An infinite triangular sheet of O, with a cell of 2 bohr and model ions

The sheet has two axes of 2 bohr at 120°, and each cell holds O at (0, 0, 0), given as two fractions of those axes and a height z in bohr. The atoms are clamped model ions, with Z = 6, r_c = 0.55 for O. They repel as point charges, and attract an electron by −Z[erf(2r/r_c + 2) + erf(2r/r_c − 2)]/2r. Electrons, N = 6 per cell, move in all of three-dimensional space with kinetic energy p²/2 and repulsion 1/r (atomic units). Bound the ground-state energy per cell, e, in the limit of large periodic supercells. Then do the same for a second geometry (triangular sheet), with N = 6. That sheet has two axes of 3.6 bohr at 120°, and each cell holds O at (0, 0, 0), given as two fractions of those axes and a height z in bohr.

Bounds are rounded outwards (lower ones down, upper ones up). Gaps, percentages and bounds on energy differences come from the printed numbers.

From below. Replace the repulsion by erf(r/s)/r with s = 0.72, which is smaller and has a positive Fourier transform. Its energy then lies above its tangent at any reference charge (Onsager). Neutralize each ion by Gaussian clouds ∝ exp(−r²/w²), with the charges 4.8 (w = 1.1) + 1.2 (w = 2.5). The electrons become independent, and a cloud of charge q adds q erf(r/√(w² + s²))/r to its ion's potential, which makes it short-ranged:

r | 0.2 | 0.4 | 0.9 | 1 | 2
O | 3.5 | 1.2 | −2.4 | −2.0 | −0.24

The constants per cell are −N/(s√π) = −4.702 for the electrons' self-energy, −10.109 for the clouds', and 11.705 from the leftover repulsions Σqq′ erfc(d/√(w² + w′² + s²))/d between sites at distance d. They come from these pairs, at unrounded d:

pair | d | number per cell | energy
O–O | 2.000 | 3 | 9.827
O–O | 3.464 | 3 | 1.129
O–O | 4.000 | 3 | 0.534
O–O | 5.292 | 6 | 0.168
O–O | 6.000 | 3 | 0.029
others | – | – | 0.018

Neumann walls can only lower the levels, so cut space at a centred slab of thickness 8. Outside it the potential exceeds −0.055, so nothing there lies below the Fermi level, −0.141. Each screened ion's potential is negative from the walls on, so adding its mirror images lowers the potential inside and makes it periodic. Those bands are certified with 323 cosine and plane waves, where a Schur complement for the others costs 0.0066, and on 361 k-points, where concavity in k costs 0.036. With both allowances they sum to at least −8.552, and the occupied ones, with all but the farthest waves' part of that complement, are:

band | parity | near k = 0 | sampled range | electrons | energy
1 | even in z | −3.435 | −3.435 to −1.655 | 2 | −5.167
2 | odd in z | −1.806 | −1.806 to 0.157 | 1.83 | −1.788
3 | even in z | −0.525 | −1.532 to −0.061 | 1.87 | −1.464
4 | even in z | 0.181 | −0.598 to 0.913 | 0.3 | −0.096
The energies total −8.515. Concavity, the farthest waves and rounding take off another 0.037.

From above. Take Bloch orbitals that vanish on the walls (304 waves, periodic parts frozen around each of 100 k-points). Confining the electric field to the slab can only raise its energy (Thomson), which bounds the electrostatics by an Ewald sum over mirror images, whose cores only repel. The freezing damps exchange at separation r by no more than a factor 1 − (r/9.5)², and what lies beyond is negative and dropped.

trial state | kinetic | ions and Hartree ≤ | exchange ≤ | e ≤ | time
unpolarized | 11.531 | −15.759 | −3.480 | −7.70 | 15 s

The lower bound depends on the clouds as follows, each with its own s. The sums list the three constants in the order above, and gaps are relative to the trial state's exchange energy.

clouds | s | constants + bands | e ≥ | gap to −7.70, over 3.480 | time
points (w = 0) | 1.4 | −2.418 − 14.508 + 2.357 − 3.877 | −18.45 | 309% | 0.5 s
6 (w = 1.4) | 0.73 | −4.637 − 9.625 + 10.574 − 8.083 | −11.78 | 117% | 0.8 s
4.8 (w = 1.1) + 1.2 (w = 2.5) | 0.72 | −4.702 − 10.109 + 11.705 − 8.552 | −11.66 | 114% | 0.8 s

At fixed clouds, s trades two losses, measured here in the best trial state: the dropped repulsion erfc(r/s)/r, mirror images included, and the energy of the density's fluctuations about its mean.

s | dropped repulsion | fluctuations | constants + bands | e ≥
0.32 | 0.283 | 7.34 | −10.579 − 10.777 + 10.402 − 4.981 | −15.94
0.5 | 0.738 | 3.80 | −6.770 − 10.523 + 10.862 − 6.138 | −12.57
0.72 | 1.65 | 2.08 | −4.702 − 10.109 + 11.705 − 8.552 | −11.66
0.9 | 2.70 | 1.41 | −3.761 − 9.716 + 12.620 − 11.335 | −12.20
1.1 | 4.16 | 0.981 | −3.077 − 9.249 + 13.873 − 15.080 | −13.54

The walls can also be moved in. The spreads are the electrons' uncertified rms z.

slab | potential outside ≥ | e ≥ (Neumann) | spread | e ≤ (Dirichlet) | spread
5 | −0.54 | −12.21 | some at the floor | −7.38 | 0.851
6 | −0.26 | −11.78 | some at the floor | −7.60 | 0.904
8 | −0.055 | −11.66 | 0.884 | −7.70 | 0.978

So −11.66 ≤ e ≤ −7.70, a gap of 0.660 per electron. Per cell it is 114% of the trial exchange energy and 51% of the upper bound's size. Narrowing the slab to 5 costs 0.55 below and 0.32 above, and there the proved floor outside, which is not sharp, limits the Fermi level. At s = 0.72 the two losses make up 41.7% and 52.5% of the gap, and the band sum's allowances 1.1%, which leaves 4.7% for the rest.

The second sheet. With s = 1.1 and the clouds 3.2 (w = 1.1) + 2.8 (w = 1.7), the pair terms include 0.823 from 3 O–O at 3.600 and 0.004 from 3 O–O at 6.235. In a slab of 8, the floor outside is −0.0050 and the bands fill to that floor:

band | parity | near k = 0 | sampled range | electrons | energy
1 | even in z | −1.277 | −1.277 to −0.925 | 2 | −2.147
2 | even in z | 0.041 | −0.520 to 0.084 | 1.69 | −0.580
3 | odd in z | −0.354 | −0.354 to 0.047 | 1.5 | −0.263
4 | even in z | 0.458 | −0.297 to 0.458 | 0.6 | −0.095
The floor takes the other 0.21 of the 6 electrons, with energy −0.001. The energies total −3.086. Concavity, the farthest waves and rounding take off another 0.035.

trial state | kinetic | ions and Hartree ≤ | exchange ≤ | e ≤ | time
unpolarized | 5.580 | −15.076 | −2.354 | −11.85 | 4 s

clouds | s | constants + bands | e ≥ | gap to −11.85, over 2.354 | time
points (w = 0) | 1.8 | −1.881 − 11.284 + 0.140 − 3.344 | −16.37 | 192% | 0.6 s
6 (w = 1.4) | 1.1 | −3.077 − 8.967 + 0.739 − 3.160 | −14.47 | 111% | 0.5 s
3.2 (w = 1.1) + 2.8 (w = 1.7) | 1.1 | −3.077 − 9.093 + 0.828 − 3.121 | −14.47 | 111% | 0.5 s

s | dropped repulsion | fluctuations | constants + bands | e ≥
0.5 | 0.215 | 4.60 | −6.770 − 10.184 + 0.485 − 1.127 | −17.60
0.77 | 0.530 | 2.41 | −4.396 − 9.748 + 0.597 − 1.720 | −15.27
1.1 | 1.12 | 1.34 | −3.077 − 9.093 + 0.828 − 3.121 | −14.47
1.4 | 1.84 | 0.877 | −2.418 − 8.457 + 1.154 − 5.065 | −14.79
1.7 | 2.72 | 0.619 | −1.991 − 7.833 + 1.609 − 7.310 | −15.53

slab | potential outside ≥ | e ≥ (Neumann) | spread | e ≤ (Dirichlet) | spread
5 | −0.15 | −14.71 | some at the floor | −11.55 | 0.870
6 | −0.051 | −14.54 | some at the floor | −11.75 | 0.938
8 | −0.0050 | −14.47 | some at the floor | −11.85 | 1.02

So −14.47 ≤ e ≤ −11.85, a gap of 0.437 per electron. Per atom, the second energy minus the first lies between −6.77 and −0.19, so the second is provably lower.